The curvature of the energy in N for the Bose–Hubbard model on two tetrahedra that share a corner

The bonds ⟨ij⟩ are 1–2, 1–3, 1–4, 2–3, 2–4, 3–4, 4–5, 4–6, 4–7, 5–6, 5–7, 6–7. N bosons have H = −Σ t(bᵢ†bⱼ + bⱼ†bᵢ) + Σ U nᵢ(nᵢ − 1)/2. With E(N) the lowest eigenvalue, is G = E(N + 1) + E(N − 1) − 2E(N) positive?
  (a) N = 2; t = 1; U = 12
  (b) N = 2; t = 1; U = 8

Bounds are rounded outwards (lower ones down, upper ones up). Percentages come from the rounded numbers as printed.

(a) Take N = 1. Use the symmetric wavefunction ψ of the N positions, labelled by the sites' occupations. A hop from a site with n bosons then carries a factor n. No off-diagonal element is positive, so by Perron–Frobenius some ground state is nonnegative and has every symmetry. Up to the site permutations (1 5 2 6 3 7) and (1 2), the amplitudes (with their weights) are ψ₁ on 1000000 (6), ψ₂ on 0001000 (1). The weight w counts the configurations that share an amplitude, times N!/Π nᵢ!. H is symmetric for the squared norm Σ wψ², and ⟨H⟩ = Σ wψ(Hψ)/Σ wψ². On the amplitudes, H acts as
  (Hψ)₁ = −2ψ₁ − ψ₂
  (Hψ)₂ = −6ψ₁
For any positive ψ, the lowest level is a weighted average of the entry-by-entry ratios Hψ/ψ, as the overlap of ψ with that nonnegative ground state shows. So the least ratio is a lower bound (Barta), while ⟨H⟩ is an upper bound. ψ = (17, 28) gives Hψ = (−62, −102), with ratios of about −3.65, −3.64. The least gives E(1) ≥ −62/17 ≥ −3.6471, and ⟨H⟩ = (−6324 − 2856)/(1734 + 784) = −4590/1259 ≤ −3.6457.

Take N = 2. The amplitudes (with their weights) are ψ₁ on 2000000 (6), ψ₂ on 1100000 (12), ψ₃ on 1001000 (12), ψ₄ on 1000100 (18), ψ₅ on 0002000 (1). Now
  (Hψ)₁ = 12ψ₁ − 4ψ₂ − 2ψ₃
  (Hψ)₂ = −2ψ₁ − 2ψ₂ − 2ψ₃
  (Hψ)₃ = −ψ₁ − 2ψ₂ − 2ψ₃ − 3ψ₄ − ψ₅
  (Hψ)₄ = −2ψ₃ − 4ψ₄
  (Hψ)₅ = −12ψ₃ + 12ψ₅
ψ = (8, 18, 32, 26, 21) gives Hψ = (−40, −116, −207, −168, −132), with ratios of about −5, −6.44, −6.47, −6.46, −6.29. The least gives E(2) ≥ −207/32 ≥ −6.4688, and ⟨H⟩ = (−1920 − 25056 − 79488 − 78624 − 2772)/(384 + 3888 + 12288 + 12168 + 441) ≤ −6.4403.

Take N = 3. The amplitudes (with their weights) are ψ₁ on 3000000 (6), ψ₂ on 2100000 (36), ψ₃ on 2001000 (18), ψ₄ on 2000100 (54), ψ₅ on 1110000 (12), ψ₆ on 1101000 (36), ψ₇ on 1100100 (108), ψ₈ on 1002000 (18), ψ₉ on 1001100 (54), ψ₁₀ on 0003000 (1). Now
  (Hψ)₁ = 36ψ₁ − 6ψ₂ − 3ψ₃
  (Hψ)₂ = −ψ₁ + 9ψ₂ − ψ₃ − 2ψ₅ − 2ψ₆
  (Hψ)₃ = −ψ₁ − 2ψ₂ + 12ψ₃ − 3ψ₄ − 4ψ₆ − 2ψ₈
  (Hψ)₄ = −ψ₃ + 10ψ₄ − 4ψ₇ − 2ψ₉
  (Hψ)₅ = −6ψ₂ − 3ψ₆
  (Hψ)₆ = −2ψ₂ − 2ψ₃ − ψ₅ − 2ψ₆ − 3ψ₇ − 2ψ₈
  (Hψ)₇ = −2ψ₄ − ψ₆ − 4ψ₇ − 2ψ₉
  (Hψ)₈ = −2ψ₃ − 4ψ₆ + 10ψ₈ − 6ψ₉ − ψ₁₀
  (Hψ)₉ = −2ψ₄ − 4ψ₇ − 2ψ₈ − 4ψ₉
  (Hψ)₁₀ = −18ψ₈ + 36ψ₁₀
ψ = (2, 5, 9, 10, 12, 24, 26, 19, 36, 8) gives Hψ = (15, −38, −68, −85, −102, −204, −220, −148, −306, −54), with ratios of about 7.5, −7.6, −7.56, −8.5, −8.5, −8.5, −8.46, −7.79, −8.5, −6.75. The least gives E(3) ≥ −17/2 = −8.5, and ⟨H⟩ = (180 − 6840 − 11016 − 45900 − 14688 − 176256 − 617760 − 50616 − 594864 − 432)/(24 + 900 + 1458 + 5400 + 1728 + 20736 + 73008 + 6498 + 69984 + 64) ≤ −8.4437.

Hence G ≥ −8.5 − 3.6471 − 2·(−6.4403) = 0.7335 and G ≤ −8.4437 − 3.6457 − 2·(−6.4688) = 0.8482, a range of 14% of the uncertified numerical value 0.792. So G > 0, and at any chemical potential μ strictly between −2.7932 and −2.0597, E − μN is lower at N = 2 than at 1 or 3.

(b) Take N = 1. Up to the site permutations (1 5 2 6 3 7) and (1 2), the amplitudes (with their weights) are ψ₁ on 1000000 (6), ψ₂ on 0001000 (1). Now
  (Hψ)₁ = −2ψ₁ − ψ₂
  (Hψ)₂ = −6ψ₁
ψ = (17, 28) gives Hψ = (−62, −102), with ratios of about −3.65, −3.64. The least gives E(1) ≥ −62/17 ≥ −3.6471, and ⟨H⟩ = (−6324 − 2856)/(1734 + 784) = −4590/1259 ≤ −3.6457.

Take N = 2. The amplitudes (with their weights) are ψ₁ on 2000000 (6), ψ₂ on 1100000 (12), ψ₃ on 1001000 (12), ψ₄ on 1000100 (18), ψ₅ on 0002000 (1). Now
  (Hψ)₁ = 8ψ₁ − 4ψ₂ − 2ψ₃
  (Hψ)₂ = −2ψ₁ − 2ψ₂ − 2ψ₃
  (Hψ)₃ = −ψ₁ − 2ψ₂ − 2ψ₃ − 3ψ₄ − ψ₅
  (Hψ)₄ = −2ψ₃ − 4ψ₄
  (Hψ)₅ = −12ψ₃ + 8ψ₅
ψ = (11, 20, 35, 27, 29) gives Hψ = (−62, −132, −231, −178, −188), with ratios of about −5.64, −6.6, −6.6, −6.59, −6.48. The least gives E(2) ≥ −33/5 = −6.6, and ⟨H⟩ = (−4092 − 31680 − 97020 − 86508 − 5452)/(726 + 4800 + 14700 + 13122 + 841) ≤ −6.5738.

Take N = 3. The amplitudes (with their weights) are ψ₁ on 3000000 (6), ψ₂ on 2100000 (36), ψ₃ on 2001000 (18), ψ₄ on 2000100 (54), ψ₅ on 1110000 (12), ψ₆ on 1101000 (36), ψ₇ on 1100100 (108), ψ₈ on 1002000 (18), ψ₉ on 1001100 (54), ψ₁₀ on 0003000 (1). Now
  (Hψ)₁ = 24ψ₁ − 6ψ₂ − 3ψ₃
  (Hψ)₂ = −ψ₁ + 5ψ₂ − ψ₃ − 2ψ₅ − 2ψ₆
  (Hψ)₃ = −ψ₁ − 2ψ₂ + 8ψ₃ − 3ψ₄ − 4ψ₆ − 2ψ₈
  (Hψ)₄ = −ψ₃ + 6ψ₄ − 4ψ₇ − 2ψ₉
  (Hψ)₅ = −6ψ₂ − 3ψ₆
  (Hψ)₆ = −2ψ₂ − 2ψ₃ − ψ₅ − 2ψ₆ − 3ψ₇ − 2ψ₈
  (Hψ)₇ = −2ψ₄ − ψ₆ − 4ψ₇ − 2ψ₉
  (Hψ)₈ = −2ψ₃ − 4ψ₆ + 6ψ₈ − 6ψ₉ − ψ₁₀
  (Hψ)₉ = −2ψ₄ − 4ψ₇ − 2ψ₈ − 4ψ₉
  (Hψ)₁₀ = −18ψ₈ + 24ψ₁₀
ψ = (3, 7, 12, 12, 14, 25, 24, 23, 34, 13) gives Hψ = (−6, −58, −103, −104, −117, −220, −213, −203, −302, −102), with ratios of about −2, −8.29, −8.58, −8.67, −8.36, −8.8, −8.875, −8.83, −8.88, −7.85. The least gives E(3) ≥ −151/17 ≥ −8.8824, and ⟨H⟩ = (−108 − 14616 − 22248 − 67392 − 19656 − 198000 − 552096 − 84042 − 554472 − 1326)/(54 + 1764 + 2592 + 7776 + 2352 + 22500 + 62208 + 9522 + 62424 + 169) ≤ −8.8348.

Hence G ≥ −8.8824 − 3.6471 − 2·(−6.5738) = 0.6181 and G ≤ −8.8348 − 3.6457 − 2·(−6.6) = 0.7195, a range of 15% of the numerical value 0.667. So G > 0, and at any chemical potential μ strictly between −2.9267 and −2.3086, E − μN is lower at N = 2 than at 1 or 3.